A Schur complement for the quantum dimer model on a strip of six triangles

The bonds ⟨ij⟩ are 1–2, 1–3, 2–3, 2–4, 3–4, 3–5, 4–5, 4–6, 5–6, 5–7, 6–7, 6–8, 7–8. The states are the coverings of all sites by disjoint bonds. Each way of re-pairing two dimers has amplitude −t, and adds v to the energy of the covering that allows it. Enclose the lowest eigenvalue E₀ for
  (a) t = 2; v = 5
  (b) t = 2; v = 3

Bounds, including intermediate ones, are rounded outwards (lower ones down, upper ones up). Percentages come from the rounded numbers as printed.

(a) No off-diagonal element is positive, so by Perron–Frobenius some ground state is nonnegative and has every symmetry. Up to the site permutation (1 8)(2 7)(3 6)(4 5), the amplitudes (with their weights) are ψ₁ on [1–2 3–4 5–6 7–8] (1), ψ₂ on [1–2 3–4 5–7 6–8] (2), ψ₃ on [1–2 3–5 4–6 7–8] (1), ψ₄ on [1–3 2–4 5–7 6–8] (1). The weight w counts the configurations that share an amplitude. H is symmetric for the squared norm Σ wψ², and ⟨H⟩ = Σ wψ(Hψ)/Σ wψ². On the amplitudes, H acts as
  (Hψ)₁ = 15ψ₁ − 4ψ₂ − 2ψ₃
  (Hψ)₂ = −2ψ₁ + 10ψ₂ − 2ψ₄
  (Hψ)₃ = −2ψ₁ + 5ψ₃
  (Hψ)₄ = −4ψ₂ + 10ψ₄

Single out ψ₃, which has the lowest diagonal entry. Call its index a, and write Hₐₖ for the coefficient of ψₖ in (Hψ)ₐ. The block Q of the other amplitudes has no positive off-diagonal element. So for any positive vector u, it exceeds the diagonal matrix of the ratios dₖ = (Qu)ₖ/uₖ by a sum of squares. Eliminating those amplitudes then proves H ≥ E, if E is below every dₖ and Σₖ HₐₖHₖₐ/(dₖ − E) ≤ Hₐₐ − E. With u = (1, …, 1) the ratios are 11, 6, 6, and E = 4.39 passes:
  4/(11 − 4.39) ≤ 0.6052 ≤ 5 − 4.39 = 0.61.

With u = (3, 2, 2) the ratios are 37/3, 5, 6, and E = 4.49 passes:
  4/(37/3 − 4.49) ≤ 0.5100 ≤ 5 − 4.49 = 0.51.

For an upper bound, ψ = (6, 3, 25, 2) has Hψ = (28, 14, 113, 8) and ⟨H⟩ = (168 + 84 + 2825 + 16)/(36 + 18 + 625 + 4) = 3093/683 ≤ 4.5286. Second-order perturbation theory, Hₐₐ − Σₖ HₐₖHₖₐ/(Hₖₖ − Hₐₐ), gives 5 − 2/5 = 4.6, provably too high.

Hence 4.49 ≤ E₀ ≤ 4.5286, a gap of 8.2% of the trial energy's depth below the best unsymmetrized configuration (at 5). Numerically (uncertified) E₀ ≈ 4.5281, so the lower bound has 99% of the slack.

(b) Now
  (Hψ)₁ = 9ψ₁ − 4ψ₂ − 2ψ₃
  (Hψ)₂ = −2ψ₁ + 6ψ₂ − 2ψ₄
  (Hψ)₃ = −2ψ₁ + 3ψ₃
  (Hψ)₄ = −4ψ₂ + 6ψ₄

Single out ψ₃. With u = (1, …, 1) the ratios are 5, 2, 2, and E = 1.76 passes:
  4/(5 − 1.76) ≤ 1.2346 ≤ 3 − 1.76 = 1.24.

For an upper bound, ψ = (8, 7, 14, 7) has Hψ = (16, 12, 26, 14) and ⟨H⟩ = (128 + 168 + 364 + 98)/(64 + 98 + 196 + 49) = 758/407 ≤ 1.8625. Second-order perturbation theory gives 3 − 2/3 ≈ 2.333, provably too high.

Hence 1.76 ≤ E₀ ≤ 1.8625, a gap of 9.0% of the trial energy's depth below the best unsymmetrized configuration (at 3). Numerically E₀ ≈ 1.8611, so the lower bound has 99% of the slack.